LiH³⁺ along a magnetic field of 4.7e9 T

Nuclei of charges 3 and 1 are fixed on the z axis at −0.05 and 0.05, at distances r₁ and r₂ from the electron. In atomic units the nonrelativistic electron has H = ½(p + A)² − 10000 − 3/r₁ − 1/r₂, with A = 10000(−y, x, 0), so B = 20000, and the lowest Landau level is at 0. In the 3D continuum, enclose E, the second level with L_z = −2.

Bounds, including those on constants and percentages, are rounded outwards (lower ones down, upper ones up). Gaps and percentages come from the printed numbers.

The Landau level n costs 20000n. Let Vₙ(z) be the attraction's element between levels 0 and n. A unit charge at the origin has V₀ = 100·[(3 − 4ζ² + 4ζ⁴)g + 6ζ − 4ζ³]/8, with ζ = 100·|z| and g = √π exp(ζ²) erfc ζ. That peaks at (3/8)√(10000π) ≤ 66.5, where (Vₙ/V₀)² = 1/12, 3/128 and 5/512 for n = 1, 2, 3, and falls as 1/|z| − 0.00015/|z|³. On n ≥ 1, a computed matrix norm gives 1/r ≤ 0.53n√B, so the attraction uses at most 4·0.53/√20000 ≤ 0.015 of those levels' cost. Completing the square on them puts E between the second levels of the 1D wells V₀ (of all the nuclei) and
  W = V₀ + Y/0.985,  Y = Σ Vₙχₙ over all n ≥ 1.
Freezing z gives χₙ = Vₙ/(20000n), and Schur's test allows the smoothed χₙ = (20000n + ½p_z²)⁻¹Vₙ. The table's Y is summed from unrounded Vₙ.
z | axial attraction | V₀ | V₁ | V₂ | frozen Y | smoothed Y
−0.05 | ∞ | 209 | 57.6 | 31 | 0.20 | 0.16
0 | 80.0 | 75.7 | 2.24 | 0.15 | 2.5e-4 | 2.8e-4
0.05 | ∞ | 96.0 | 19.4 | 10 | 0.023 | 0.019
0.055 | 229 | 90.1 | 15.9 | 7.3 | 0.014 | 0.013
0.06 | 127 | 80.4 | 10.6 | 3.9 | 0.0061 | 0.0062
0.07 | 75.0 | 63.3 | 4.40 | 0.97 | 9.9e-4 | 0.0012
0.09 | 46.4 | 44.3 | 1.08 | 0.096 | 5.8e-5 | 6.6e-5
0.15 | 25.0 | 24.8 | 0.114 | 0.0018 | 6.5e-7 | 6.6e-7
0.45 | 8.50 | 8.49 | 0.00342 | 3.5e-6 | 5.9e-10 | 5.9e-10

With fine steps, and χ₁ to χ_N smoothed and used in the trial f(z)(|0⟩ + Σχₙ|n⟩):
N | lower | upper | gap/binding | seconds
0 | −9.6644 | −9.6623 | 0.022% | 0.6
1 | −9.6644 | −9.6628 | 0.017% | 0.6
3 | −9.6644 | −9.6629 | 0.016% | 0.6
10 | −9.6644 | −9.6629 | 0.016% | 0.6
Relative gaps use the electron's binding energy at the best upper bound, 9.6629, or about 263 eV. The adiabatic approximation, which keeps V₀ alone, has its level between −9.6638 and −9.6623. So the fine steps account for a gap of at most 0.016%, and that approximation misses at most 0.022% of the binding.

The adiabatic state has ⟨V₀⟩ ≈ 21.0, ⟨z⟩ ≈ 0.029 and √⟨z²⟩ ≈ 0.369 (uncertified), and rms distance from the axis √(6/20000) ≈ 0.0173.

At spacing R the nuclei repel with 3/R:
R | E from | to | total from | to
0.025 | −7.869 | −7.866 | 112.131 | 112.134
0.05 | −8.205 | −8.203 | 51.795 | 51.797
0.075 | −8.796 | −8.794 | 31.204 | 31.206
0.1 | −9.665 | −9.662 | 20.335 | 20.338
0.15 | −12.080 | −12.077 | 7.920 | 7.923
0.2 | −14.618 | −14.615 | 0.382 | 0.385
0.4 | −17.905 | −17.903 | −10.405 | −10.403
These points don't bracket a minimum. A lone Li²⁺ with L_z = −2 has its lowest level between −55.474 and −55.469, below every total here.